One electron on the bare nuclei of C₅H₆OS (SMILES CSc1ccco1)

The 13 nuclei of C₅H₆OS are fixed by this idealized Z-matrix, in bohr and degrees:
C1
S2 C1 3.4
C3 S2 3.3 C1 101
C4 C3 2.6 S2 128 C1 180
C5 C4 2.7 C3 107 S2 180
C6 C5 2.6 C4 106 C3 0
O7 C6 2.55 C5 110 C4 0
H8 C1 2.05 S2 111 C3 −60
H9 C1 2.05 S2 111 C3 60
H10 C1 2.05 S2 109 C3 180
H11 C4 2.05 C3 126 S2 0
H12 C5 2.05 C4 128 C3 180
H13 C6 2.05 C5 134 C4 180
One nonrelativistic electron in ℝ³ has H = −½Δ − Σ Zᵢ/rᵢ in atomic units. We enclose the deepest levels of this ion, C₅H₆OS⁵⁹⁺.

Bounds are rounded outwards (lower ones down, upper ones up). Percentages come from the printed numbers.

Near a nucleus Z, the other 12 attract by Φ + U₁ + U₂ + …, where the multipole Uₗ has the angular mean square (Mₗrˡ)²/(2l+1), so M₁ is the field. Its 1s level should be near e = −Z²/2 − Φ. Distances are shown rounded, but all sums use them unrounded.
S2: Φ = 6/3.4 + 6/3.3 + 6/5.31 + 6/7.50 + 6/7.35 + 8/5.21 + 2×1/4.56 + 1/4.51 + 1/5.91 + 1/9.42 + 1/9.07 ≈ 8.912, so e ≈ −136.912. The fields, 0.55 from C3, 0.52 from C1, 0.30 from O7, 0.21 from C4 and 8 more, combine to M₁ = 1.33; M₂ = 0.258 and M₃ = 0.088.

Cutting space into disjoint balls and their exterior, with Neumann conditions, lowers every level. For a nucleus alone in a ball of radius d, the slopes of hydrogen's regular s and p solutions at Zd give floors, in units of Z²: S (d = 0.9) has its first two levels above −0.501×256 and −0.127×256; O (d = 0.6) has no level under −0.509×64; C (d = 0.7) has no level under −0.522×36; H (d = 0.6) has no level under −2.557. In O7's ball the others attract by at most Σ Z/(distance − 0.6) ≈ 6/4.91 + 16/4.61 + 6/1.999 + 2×6/3.62 + 6/1.95 + 2×1/4.69 + 1/6.95 + 1/5.60 + 1/5.59 + 1/3.31, which rounds up to 15.4. The exterior's potential is harmonic, so it is lowest on some ball's surface. For each ball, here are that attraction, the floors under its first two levels, and the floor under the potential on its surface.
ball | others | first | second | surface
C1 | 13.9 | −32.7 | – | −22.5
S2 | 11.3 | −139.6 | −43.9 | −29.1
C3 | 19.6 | −38.4 | – | −28.2
C4 | 16.1 | −34.9 | – | −24.7
C5 | 14.9 | −33.7 | – | −23.5
C6 | 15.8 | −34.6 | – | −24.4
O7 | 15.4 | −48.0 | – | −28.8
H8 (the worst H) | 14.6 | −17.2 | – | −16.3
So at most one level lies under ρ = −48, set by O7's first level, and the ground energy is at least −139.6, against −1800 for the united atom. The balls tried give no ρ a full hartree above the 1s levels of C and O, so those aren't enclosed.

With that count, Temple's lower bound lies about σ²/(−48 − e) under the energy of a trial function with variance σ². A plain 1s has σ² ≈ M₁²/Z² + 9M₂²/2Z⁴ + 45M₃²/Z⁶. The factor 1 + Σ Uₗ(1/(lZ²) + r/((l+1)Z)), over l ≤ L, cancels those multipoles and gains about 9M₁²/4Z⁴ + 15M₂²/2Z⁶ + 525M₃²/8Z⁸.
S2: σ² ≈ 1.33²/256 + 0.258²/14564 + 0.088²/372827 ≈ 0.0069, and with every remainder bounded it is at most 0.0070, costing 0.0070/88.9 = 7.9×10⁻⁵. Polarizing gains 6.1×10⁻⁵ + 3.0×10⁻⁸ + 1.2×10⁻¹⁰, and leaves σ² ≤ 4.9×10⁻⁶, 4.9×10⁻⁸, 2.7×10⁻⁸ for L = 1, 2, 3.

Temple's and Ritz's bounds take 0.1 s of interval arithmetic. The table has the level's enclosure without polarization, its widths before rounding as L grows, and the best enclosure.
level | near | L=0 | widths at L=1, 2, 3 | best | width/Φ
1 | S2 | [−136.912133, −136.912054] | 5×10⁻⁸, 5×10⁻¹⁰, 3×10⁻¹⁰ | [−136.912115361, −136.912115360] | 1×10⁻⁸%

To more digits S2's e is in [−136.9120547, −136.9120546], so level 1 lies between 6.06×10⁻⁵ and 6.08×10⁻⁵ below it. The balls' −139.6 was 2.0% too low.